Testing a local energy with a kink for a linear-plus-cubic potential on the line

(a) A particle on the line has H = −d²/dx² + V with V = |x|³ − |x|/4 (ħ²/2m = 1). E₀ is its lowest energy. It is claimed that ξ = exp(|x|/2 − 3x²/4) has Hξ/ξ ≥ C = 61/50 for x ≠ 0, and hence that E₀ ≥ C. Check the argument and its conclusion.
(b) As in (a), with V = 2|x|³ − |x|/4, ξ = exp(|x|/2 − 31x²/32) and C = 19/12.
(c) As in (a), with V = 4|x|³ − |x|/4, ξ = exp(|x|/2 − 6x²/5) and C = 43/20.

Bounds are rounded outwards (lower ones down, upper ones up). Gaps and percentages come from the rounded numbers as printed.

(a) The ground state has no node, so work among even states. By symmetry all formulas are written for x > 0.

With W = −ξ′/ξ = 3x/2 − 1/2 and U = V + W′ − W²,
  W′ = 3/2 and W² = 9x²/4 − 3x/2 + 1/4
  U = x³ − 9x²/4 + 5x/4 + 5/4
  U − 61/50 = x³ − 9x²/4 + 5x/4 + 3/100 = (x − 23/20)²(x + 7/480) + (17/480)(x − 11/20)² ≥ 0
so the premise is right. But W jumps from 1/2 to −1/2 at the origin, which adds −δ(x) to U. The argument proves only H + δ(x) ≥ 61/50.

The state ψ = e^(−a²x²/2) has ⟨xⁿ⁺²⟩/⟨xⁿ⟩ = (n + 1)/(2a²) and ⟨x⟩ = 1/(√π·a), and kinetic energy a²/2. So ⟨H⟩ = a²/2 + 1/(√π·a³) − 1/(4√π·a), which has a minimum near a = 1.09, and a = 9/8 gives E₀ ≤ 81/128 + 512/(729√π) − 2/(9√π) < 0.904. That is less than C, so the conclusion is false.

A valid lower bound. For real W(x), integrating ‖ψ′ + Wψ‖² by parts gives H = A†A + U, with A = d/dx + W and U = V + W′ − W² (W(0) = 0 leaves no boundary term). As A†A ≥ 0, E₀ ≥ inf U, and a number lies under U if the difference can be written with no negative term. With W = ax, U = x³ − a²x² − x/4 + a, and inf U is largest near a = 0.956. For W = x,
  W′ = 1 and W² = x²
  U = x³ − x² − x/4 + 1
  U − 2/3 = x³ − x² − x/4 + 1/3 = x(x − 3/4)² + (1/2)(x − 13/16)² + 5/1536 ≥ 0
so E₀ ≥ 2/3 > 0.666.

So 0.666 ≤ E₀ ≤ 0.904, a gap of 25% of the zero-point energy (0.940). Numerically (uncertified) E₀ ≈ 0.8923. On the same scale the lower bound misses it by 24%, and the upper by 1.2%. C = 1.22 lies above the numerical E₀ by 35% of that scale.

(b) With W = −ξ′/ξ = 31x/16 − 1/2 and U = V + W′ − W²,
  W′ = 31/16 and W² = 961x²/256 − 31x/16 + 1/4
  U = 2x³ − 961x²/256 + 27x/16 + 27/16
  U − 19/12 = 2x³ − 961x²/256 + 27x/16 + 5/48 = 2x(x − 1)² + (15/64)(x − 2/3)² + 3x²/256 ≥ 0
so the premise is right. But W jumps from 1/2 to −1/2 at the origin, which adds −δ(x) to U. The argument proves only H + δ(x) ≥ 19/12.

The state ψ = e^(−a²x²/2) has ⟨xⁿ⁺²⟩/⟨xⁿ⟩ = (n + 1)/(2a²) and ⟨x⟩ = 1/(√π·a), and kinetic energy a²/2. So ⟨H⟩ = a²/2 + 2/(√π·a³) − 1/(4√π·a), which has a minimum near a = 1.26, and a = 5/4 gives E₀ ≤ 25/32 + 128/(125√π) − 1/(5√π) < 1.247. That is less than C, so the conclusion is false.

A valid lower bound. With W = ax, U = 2x³ − a²x² − x/4 + a, and inf U is largest near a = 1.29. For W = 4x/3,
  W′ = 4/3 and W² = 16x²/9
  U = 2x³ − 16x²/9 − x/4 + 4/3
  U − 76/81 = 2x³ − 16x²/9 − x/4 + 32/81 = (x − 2/3)²(2x + 8/9) + 5x/108 ≥ 0
so E₀ ≥ 76/81 > 0.938.

So 0.938 ≤ E₀ ≤ 1.247, a gap of 24% of the zero-point energy (1.27). Numerically (uncertified) E₀ ≈ 1.2365. On the same scale the lower bound misses it by 24%, and the upper by 0.83%. C ≈ 1.5833 lies above the numerical E₀ by 27% of that scale.

(c) With W = −ξ′/ξ = 12x/5 − 1/2 and U = V + W′ − W²,
  W′ = 12/5 and W² = 144x²/25 − 12x/5 + 1/4
  U = 4x³ − 144x²/25 + 43x/20 + 43/20
  U − 43/20 = 4x³ − 144x²/25 + 43x/20 = 4x(x − 18/25)² + 191x/2500 ≥ 0
so the premise is right. But W jumps from 1/2 to −1/2 at the origin, which adds −δ(x) to U. The argument proves only H + δ(x) ≥ 43/20.

The state ψ = e^(−a²x²/2) has ⟨xⁿ⁺²⟩/⟨xⁿ⟩ = (n + 1)/(2a²) and ⟨x⟩ = 1/(√π·a), and kinetic energy a²/2. So ⟨H⟩ = a²/2 + 4/(√π·a³) − 1/(4√π·a), which has a minimum near a = 1.45, and a = 3/2 gives E₀ ≤ 9/8 + 32/(27√π) − 1/(6√π) = 9/8 + 55/(54√π) < 1.70. That is less than C, so the conclusion is false.

A valid lower bound. With W = ax, U = 4x³ − a²x² − x/4 + a, and inf U is largest near a = 1.73. For W = 3x/2,
  W′ = 3/2 and W² = 9x²/4
  U = 4x³ − 9x²/4 − x/4 + 3/2
  U − 5/4 = 4x³ − 9x²/4 − x/4 + 1/4 = (x − 1/2)²(4x + 3/4) + (x − 1/4)² ≥ 0
so E₀ ≥ 5/4 = 1.25.

So 1.25 ≤ E₀ ≤ 1.70, a gap of 26% of the zero-point energy (1.71). Numerically (uncertified) E₀ ≈ 1.683. On the same scale the lower bound misses it by 25%, and the upper by 0.99%. C = 2.15 lies above the numerical E₀ by 27% of that scale.